A local average in the attractive lattice gas on the hexagonal diamond lattice

The infinite hexagonal diamond lattice has sites A, B, C and D in each cell (x,y,z). The bonds are A–B, A–B(−1,0,0), A–B(0,−1,0), A–D(0,0,−1), B–C, C–D, C–D(1,0,0), C–D(0,1,0) and their translates, where a bare letter means cell 0. Each site holds n = 0 or 1 particles. The Boltzmann weight has a factor 2^(nᵢnⱼ) for each bond and (1/2)^nᵢ for each site. Bound ⟨nᵢ⟩ on site C, averaged over the lattice's symmetries, in any periodic Gibbs state.

Bounds are rounded outwards (lower ones down, upper ones up), and the gaps between them come from the printed numbers.

Averaging over lattice symmetries keeps a state Gibbs. In a Gibbs state any finite set of free sites has Boltzmann probabilities given its boundary (the Dobrushin–Lanford–Ruelle equations), but the boundary's distribution is unknown. So any quantity's average lies between its least and greatest conditional mean, and terms that average to zero by symmetry may be added to it first. The tables give these conditional means, with one boundary state for each distinct row of means, and in each ⟨X⟩ is the wanted average.

Let site 0 = A be free, with the boundary 1 = B, 2 = B(−1,0,0), 3 = B(0,−1,0), 4 = D(0,0,−1). Take X = n₀ and Y = (n₁ + n₂ + n₃ + n₄)/4. By symmetry ⟨X⟩ = ⟨Y⟩.
boundary | odds 0:1 | X | Y | X + (5/4)(X − Y) | X + (5/9)(X − Y)
0000 | 2:1 | 1/3 | 0 | 3/4 | 0.519
0001 | 1:1 | 1/2 | 1/4 | 0.813 | 0.639
0011 | 1:2 | 2/3 | 1/2 | 0.875 | 0.759
0111 | 1:4 | 4/5 | 3/4 | 0.863 | 149/180
1111 | 1:8 | 8/9 | 1 | 3/4 | 0.827
X + (5/4)(X − Y) is least at 0000 and 1111, so ⟨X⟩ ≥ 3/4. X + (5/9)(X − Y) is greatest at 0111, so ⟨X⟩ ≤ 149/180.

Let sites 0 = B(−1,0,0) and 1 = A be free, with the boundary 2 = A(−1,0,0), 3 = A(−1,1,0), 4 = C(−1,0,0), 5 = B, 6 = B(0,−1,0), 7 = D(0,0,−1). Take X = (n₀ + n₁)/2, Y = (n₂ + n₃ + n₄ + n₅ + n₆ + n₇)/6, V = (n₀n₅ + n₀n₆ + n₁n₂ + n₁n₃)/4 and W = (n₂n₃ + n₅n₆)/2. By symmetry ⟨X⟩ = ⟨Y⟩ and ⟨V⟩ = ⟨W⟩.
boundary | odds 00:01:10:11 | X | Y | V | W | X + (28/29)(X − Y) − (13/61)(V − W) | X + (1/2)(X − Y)
000000 | 2:1:1:1 | 2/5 | 0 | 0 | 0 | 114/145 | 0.600
000001 | 2:2:1:2 | 1/2 | 1/6 | 0 | 0 | 0.822 | 0.667
000010 | 2:2:1:2 | 1/2 | 1/6 | 3/28 | 0 | 0.799 | 0.667
000011 | 2:4:1:4 | 13/22 | 1/3 | 5/44 | 0 | 0.815 | 0.720
000110 | 2:4:1:4 | 13/22 | 1/3 | 5/22 | 1/2 | 0.898 | 0.720
000111 | 2:8:1:8 | 25/38 | 1/2 | 9/38 | 1/2 | 0.866 | 0.737
001001 | 1:1:1:2 | 3/5 | 1/3 | 0 | 0 | 0.857 | 0.733
001010 | 1:1:1:2 | 3/5 | 1/3 | 3/20 | 0 | 0.826 | 0.733
001011 | 1:2:1:4 | 11/16 | 1/2 | 5/32 | 0 | 0.835 | 0.781
001110 | 1:2:1:4 | 11/16 | 1/2 | 5/16 | 1/2 | 0.908 | 0.781
001111 | 1:4:1:8 | 3/4 | 2/3 | 9/28 | 1/2 | 0.869 | 0.792
010010 | 1:1:1:2 | 3/5 | 1/3 | 3/10 | 0 | 0.794 | 0.733
010011 | 1:2:1:4 | 11/16 | 1/2 | 11/32 | 0 | 0.795 | 0.781
010110 | 1:2:1:4 | 11/16 | 1/2 | 1/2 | 1/2 | 0.869 | 0.781
010111 | 1:4:1:8 | 3/4 | 2/3 | 15/28 | 1/2 | 0.823 | 0.792
011011 | 1:2:2:8 | 10/13 | 2/3 | 5/13 | 0 | 0.7863 | 0.821
011110 | 1:2:2:8 | 10/13 | 2/3 | 15/26 | 1/2 | 0.852 | 0.821
011111 | 1:4:2:16 | 19/23 | 5/6 | 14/23 | 1/2 | 0.796 | 227/276
110110 | 1:2:2:8 | 10/13 | 2/3 | 10/13 | 1 | 0.917 | 0.821
110111 | 1:4:2:16 | 19/23 | 5/6 | 19/23 | 1 | 0.856 | 227/276
111111 | 1:4:4:32 | 36/41 | 1 | 36/41 | 1 | 0.7863 | 0.817
X + (28/29)(X − Y) − (13/61)(V − W) is least at 000000, so ⟨X⟩ ≥ 114/145. X + (1/2)(X − Y) is greatest at 011111 and 110111, so ⟨X⟩ ≤ 227/276.

Using every such identity gives a linear program for the boundary states' probabilities. Each row below adds one set of free sites, which replaces any that it contains. Gaps are relative to |⟨nᵢ⟩|, which is 0.812 at the last row's midpoint.
region added | unknowns | ⟨nᵢ⟩ ≥ | ⟨nᵢ⟩ ≤ | gap | time
each single site | 8 | 0.750 | 0.828 | 9.6% | <0.01 s
D(0,0,−1), A | 13 | 0.766 | 0.823 | 7.0% | <0.01 s
B(−1,0,0), A | 37 | 0.801 | 0.818 | 2.1% | 0.01 s
B(0,−1,0), A(1,−1,0), A | 157 | 0.8082 | 0.8148 | 0.81% | 0.05 s
B(−1,0,0), C(−1,0,0), A | 288 | 0.8094 | 0.8141 | 0.58% | 0.1 s
A, B, A(1,0,0), A(0,1,0) | 352 | 0.8094 | 0.8138 | 0.54% | 0.2 s
B(0,−1,0), A(1,−1,0), A, B, A(1,0,0) | 1,440 | 0.8108 | 0.8135 | 0.33% | 8 s
B(0,−1,0), A(1,−1,0), B(1,−1,0), A, B, A(1,0,0) | 782 | 0.8108 | 0.8135 | 0.33% | 2 s

In row 5, the range is [0.4705, 0.8664] from one region and its own symmetries alone, [0.7858, 0.8188] with identities between single sites and [0.8094, 0.8142] with those between pairs. With the weight 2^(nᵢnⱼ) changed to w^(nᵢnⱼ), row 5 gives [0.4225, 0.4226] at w = 5/4, [0.5461, 0.5465] at w = 3/2, [0.9699, 0.9702] at w = 3 and [0.9966, 0.9967] at w = 5.